A trapped particle with a non-parabolic dispersion

(a) A particle on the line has the energy K + x², with ħ = 1 and K = 4p⁴ − p³/4, where p is its momentum. Enclose its lowest level, written E₀.
(b) As in (a), with K = 4p⁴ − p³/2.
(c) As in (a), with K = 4p⁴ − p³.

Bounds are rounded outwards (lower ones down, upper ones up). Gaps and percentages come from the rounded numbers as printed.

(a) In momentum space the trap acts as the kinetic energy and K as the potential. Renaming p as x gives H = −d²/dx² + V. Here V = 4x⁴ − x³/4.

For real W(x), integrating ‖ψ′ + Wψ‖² by parts gives H = A†A + U, with A = d/dx + W and U = V + W′ − W². As A†A ≥ 0, E₀ ≥ inf U, and a number lies under U if the difference can be written with no negative term.

With W = ax, U = 4x⁴ − x³/4 − a²x² + a, and inf U is largest near a = 1.54. For W = 3x/2,
  W′ = 3/2 and W² = 9x²/4
  U = 4x⁴ − x³/4 − 9x²/4 + 3/2
  U − 9/8 = 4x⁴ − x³/4 − 9x²/4 + 3/8 = 4(x² − x/32 − 3/10)² + (3/32)(x − 2/5)² + 67x²/1280 ≥ 0
so E₀ ≥ 9/8 > 1.12.

Upper bound. The mean energy of any trial state is at least E₀. Take ψ = φ = e^(−5x²/4), so that ψ′/φ = −5x/2. Averaging over the normalized φ², x is Gaussian with mean 0 and variance 1/5, so ⟨x²⟩ = 1/5, ⟨x³⟩ = 0 and ⟨x⁴⟩ = 3/25. Then
  kinetic = ⟨25x²/4⟩ = 5/4
  potential = ⟨4x⁴ − x³/4⟩ = 12/25
and E₀ ≤ 5/4 + 12/25 = 173/100 = 1.73.

So 1.12 ≤ E₀ ≤ 1.73, a gap of 36% of the zero-point energy. Numerically (uncertified) E₀ ≈ 1.682. On the same scale the lower bound misses it by 33%, and the upper by 2.9%.

(b) Here V = 4x⁴ − x³/2.

With W = ax, U = 4x⁴ − x³/2 − a²x² + a, and inf U is largest near a = 1.50. For W = 3x/2,
  W′ = 3/2 and W² = 9x²/4
  U = 4x⁴ − x³/2 − 9x²/4 + 3/2
  U − 27/25 = 4x⁴ − x³/2 − 9x²/4 + 21/50 = 4(x² − x/16 − 3/10)² + (3/32)(x − 4/5)² + 13x²/320 ≥ 0
so E₀ ≥ 27/25 = 1.08.

Upper bound. Take ψ = φ = e^(−7x²/6), so that ψ′/φ = −7x/3. Averaging over the normalized φ², x is Gaussian with mean 0 and variance 3/14, so ⟨x²⟩ = 3/14, ⟨x³⟩ = 0 and ⟨x⁴⟩ = 27/196. Then
  kinetic = ⟨49x²/9⟩ = 7/6
  potential = ⟨4x⁴ − x³/2⟩ = 27/49
and E₀ ≤ 7/6 + 27/49 = 505/294 < 1.72.

So 1.08 ≤ E₀ ≤ 1.72, a gap of 38% of the zero-point energy (1.68). Numerically (uncertified) E₀ ≈ 1.678. On the same scale the lower bound misses it by 36%, and the upper by 2.5%.

(c) Here V = 4x⁴ − x³.

With W = ax, U = 4x⁴ − x³ − a²x² + a, and inf U is largest near a = 1.40. For W = 3x/2,
  W′ = 3/2 and W² = 9x²/4
  U = 4x⁴ − x³ − 9x²/4 + 3/2
  U − 29/30 = 4x⁴ − x³ − 9x²/4 + 8/15 = 4(x² − x/8 − 1/3)² + (5/16)(x − 8/15)² + x²/24 ≥ 0
so E₀ ≥ 29/30 > 0.966.

Upper bound. Take ψ = φ = e^(−5(x − 1/20)²/4), so that ψ′/φ = 1/8 − 5x/2. Averaging over the normalized φ², x is Gaussian with mean 1/20 and variance 1/5, so ⟨x⟩ = 1/20, ⟨x²⟩ = 81/400, ⟨x³⟩ = 241/8000 and ⟨x⁴⟩ = 19681/160000. Then
  kinetic = ⟨25x²/4 − 5x/8 + 1/64⟩ = 81/64 − 1/32 + 1/64 = 5/4
  potential = ⟨4x⁴ − x³⟩ = 19681/40000 − 241/8000 = 4619/10000
and E₀ ≤ 5/4 + 4619/10000 = 17119/10000 < 1.712.

So 0.966 ≤ E₀ ≤ 1.712, a gap of 45% of the zero-point energy (1.66). Numerically (uncertified) E₀ ≈ 1.6616. On the same scale the lower bound misses it by 42%, and the upper by 3.0%.